Weighted cluster bounds for the extended Hubbard model of poly(1,4-fulvenylene)

An infinite chain of C6H4 units is modelled by one π orbital on each of the sites A, B, C, D, E, F (carbon). Each cell's bonds, with the far end's cell offset in brackets, are of five types:
  α: A–B, C–D, with t = 2.6
  β: E–F, with t = 2.6
  γ: A–E, D–E, with t = 2.2
  δ: B–C, with t = 2.2
  ζ: D–A(1), with t = 2.2
Coordination numbers are 3 for A, D and E, 2 for B and C, and 1 for F.

  H = Σ_bonds [−t T_ij + V q_i q_j] + Σ_sites (U/2) q_i²,

with T_ij = Σ_σ (c†_iσ c_jσ + h.c.) and q_i = n_i − 1. Here V = 5 and U = 11. Energies are in eV. There is n = 1 electron per site, and e is the ground-state energy per site. How well do clusters of 2 to 8 sites bound e from below?

Bounds are rounded outwards (lower ones down, upper ones up), and levels are rounded down unless marked “about”. Unless stated otherwise, gaps and percentages come from the printed numbers.

Single bonds. Sharing each site's terms equally among its bonds writes H as a sum of two-site operators h.
  α, 2 per cell (1 = A, 2 = B): h = −2.6 T_12 + 5 q_1 q_2 + (11/6) q_1² + 2.75 q_2². With N = 0 to 4 electrons the lowest levels are 115/12, −0.3485, −5.4126, −0.3485 and 115/12.
  β, 1 per cell (1 = E, 2 = F): h = −2.6 T_12 + 5 q_1 q_2 + (11/6) q_1² + 5.5 q_2². The levels are 37/3, 0.4852, −4.1627, 0.4852 and 37/3.
  γ, 2 per cell (1 = A, 2 = E): h = −2.2 T_12 + 5 q_1 q_2 + (11/6)(q_1² + q_2²). The levels are 26/3, −11/30, −2/3 − (2/15)√1114 ≥ −5.1169, −11/30 and 26/3.
  δ, 1 per cell (1 = B, 2 = C): h = −2.2 T_12 + 5 q_1 q_2 + 2.75(q_1² + q_2²). The levels are 10.5, 0.55, −4.1571, 0.55 and 10.5.
  ζ, 1 per cell (1 = D, 2 = A): the same h as γ.
The minima add, so e ≥ [2 × (−5.4126) − 4.1627 + 2 × (−5.1169) − 4.1571 − 5.1169]/6 ≥ −5.7493.

Upper bounds come from trial states. Uncorrelated sites, filled at random so as to minimize just the on-site terms, have energy 0. A Hartree–Fock state in a doubled cell (local spins up to 0.31, hardly any net spin) gives e ≤ −1.6212. Matrix-product states of bond dimension 16, 40 and 100 give e ≤ −1.9083, −1.9525 and −1.9586. A gap is the distance from a lower bound to −1.9586, relative to the energy 1.9586 gained over the uncorrelated sites.

Anderson's clusters. Averaging a ground state over the lattice's symmetries keeps its energy and gives equivalent terms equal means. The equivalent sites are A ~ D and B ~ C. So if a cluster operator h has the same total coefficient, for each type of term, as one cell of H − μ Σ q_i, then 6e = ⟨h⟩, which is at least the lowest level λ of h over all sectors of particle number and Sᶻ. Each bound has its own best μ, and a cluster's means refer to a mixture of the lowest states of h with the right density. Several clusters (I, II, …) may share h, and then their λ add. In equal sharing, each of them counts once for every symmetric copy that it has per cell. The table gives the lower bound on e when each total is shared equally, and when the shares are optimized. Sites are named by position, so B1 is site B of cell 1.
row | sites | shape | bonds | largest sector | equal weights | optimized | gap | seconds
(a) | A0 B0 E0; A0 E0 F0; A0 B0 C0; C0 D0 A1 | path; path; path; path | 1α 1γ; 1β 1γ; 1α 1δ; 1α 1ζ | 9 | −3.4791 | −3.1833 | 63% | 0.3
(b) | A0 B0 C0; A0 E0 F0; C0 D0 A1 | path; path; path | 1α 1δ; 1β 1γ; 1α 1ζ | 9 | −3.6182 | −3.4225 | 75% | 0.2
(c) | C0 D0 E0 A1; A0 D0 E0 F0; A0 B0 C0 D0 | star; star; path | 1α 1γ 1ζ; 1β 2γ; 2α 1δ | 36 | −2.8632 | −2.4699 | 26% | 0.4
(d) | C0 D0 E0 F0 A1; A0 B0 C0 D0 E0 | tree; 5-ring | 1α 1β 1γ 1ζ; 2α 2γ 1δ | 100 | −2.7641 | −2.4103 | 23% | 0.4
(e) | B0 C0 D0 E0 A1; A0 B0 D0 E0 F0 | tree; tree | 1α 1γ 1δ 1ζ; 1α 1β 2γ | 100 | −3.1035 | −2.3975 | 22% | 0.6
(f) | B0 C0 D0 E0 F0 A1; A0 B0 C0 D0 E0 F0 | tree; 5-ring, one dangling site | 1α 1β 1γ 1δ 1ζ; 2α 1β 2γ 1δ | 400 | −2.6281 | −2.2449 | 15% | 2
(g) | A0 B0 C0 D0 E0 F0 A1 | 5-ring, two dangling sites | 2α 1β 2γ 1δ 1ζ | 1225 | −2.2759 | −2.1076 | 7.6% | 2
(h) | D0 A1 B1 C1 D1 E1 F1 A2 | 5-ring, three dangling sites | 2α 1β 2γ 1δ 2ζ | 4900 | −2.2534 | −2.0835 | 6.4% | 8
With equal weights (e) loses to some smaller cluster. Optimized, (f) with 6 sites beats every equal-weight row.

Number the sites as listed, from 1. Row (g) has bonds α 12 34, β 56, γ 15 45, δ 23, ζ 47. In its certificate, at μ = 0.14, h is the sum over rows of the coefficient times the average of the operators.
operators | equal share | mean at equal shares (uncertified) | optimized coefficient, rounded
T_ij on α bonds, total −5.2:
  T_12 | 1/2 | 1.55 | −1.13
  T_34 | 1/2 | 1.08 | −4.07
T_ij on γ bonds, total −4.4:
  T_15 | 1/2 | 0.67 | −1.42
  T_45 | 1/2 | 0.50 | −2.98
q_i² on A and D, total 11:
  q_1² | 1/3 | 0.37 | 0.79
  q_4² | 1/3 | 0.45 | 9.62
  q_7² | 1/3 | 0.30 | 0.59
q_i² on B and C, total 11:
  q_2² | 1/2 | 0.37 | 5.03
  q_3² | 1/2 | 0.28 | 5.97
q_i q_j on α bonds, total 10:
  q_1 q_2 | 1/2 | −0.27 | 3.56
  q_3 q_4 | 1/2 | −0.18 | 6.44
q_i q_j on γ bonds, total 10:
  q_1 q_5 | 1/2 | −0.12 | 3.37
  q_4 q_5 | 1/2 | −0.11 | 6.63
q_i on A and D, total −0.28:
  q_1 | 1/3 | 0.01 | 0.09
  q_4 | 1/3 | 0.005 | −0.16
  q_7 | 1/3 | −0.01 | −0.21
q_i on B and C, total −0.28:
  q_2 | 1/2 | 0.01 | −0.16
  q_3 | 1/2 | 0.02 | −0.12
The terms that leave no choice add −2.6 T_56 − 2.2 T_23 − 2.2 T_47 + 5.5 q_5² + 5.5 q_6² + 5 q_5 q_6 + 5 q_2 q_3 + 5 q_4 q_7 − 0.14 q_5 − 0.14 q_6.
With 0, 1, 2, … electrons the lowest levels are about 68.84, 38.51, 19.32, 5.57, −3.85, −9.94, −12.645, −12.645, −12.646, −10.47, −4.84, 4.61, 18.31, 37.14, 67.16. The proved minimum gives e ≥ −12.6457/6 ≥ −2.1077. A separate certificate, not shown, has less rounded coefficients, and its own minimum over all particle numbers gives −2.1076. Equal weights let ⟨T_12⟩ exceed ⟨T_34⟩ by 0.47, and the optimum brings both to about 1.22.

Reweighting (g) gains 0.1683, or 53% of its gap at equal weights. By the unrounded bounds of separate runs, reweighting only q_i² gives 45% of that gain, only T_ij gives 29%, only q_i q_j gives 5% and only q_i gives under 1%. Reweighting all but q_i² gives 31%, all but T_ij gives 62%, all but q_i q_j gives 93% and all but q_i gives 99%.

The gap 0.1490 of (g) splits among the terms of H by the difference of their uncertified means:
term | coefficient per site | mean in the bound | in the best trial state | part of the gap
T_ij on α bonds | −13/15 | 1.22269 | 1.51446 | −0.2529
T_ij on β bonds | −13/30 | 1.55702 | 1.61405 | −0.0247
T_ij on γ bonds | −11/15 | 0.60529 | 0.52053 | 0.0622
T_ij on δ bonds | −11/30 | 1.08210 | 0.64676 | 0.1596
T_ij on ζ bonds | −11/30 | 1.19544 | 0.61472 | 0.2129
q_i² on A and D | 11/6 | 0.40080 | 0.36443 | −0.0667
q_i² on B and C | 11/6 | 0.36049 | 0.33453 | −0.0476
q_i² on E | 11/12 | 0.37327 | 0.33956 | −0.0309
q_i² on F | 11/12 | 0.29655 | 0.27406 | −0.0206
q_i q_j on α bonds | 5/3 | −0.20882 | −0.24899 | −0.0670
q_i q_j on β bonds | 5/6 | −0.25692 | −0.24472 | 0.0102
q_i q_j on γ bonds | 5/3 | −0.12602 | −0.08689 | 0.0652
q_i q_j on δ bonds | 5/6 | −0.17105 | −0.10508 | 0.0550
q_i q_j on ζ bonds | 5/6 | −0.22699 | −0.11406 | 0.0941
These approximate parts add up to 0.1488.

Result: −2.0835 ≤ e ≤ −1.9586 eV, a gap of 6.4%. The lower bound comes from row (h), by a separate certificate that is not shown. The best mean-field energy found, −1.6212, is too high by 0.3374 to 0.4623.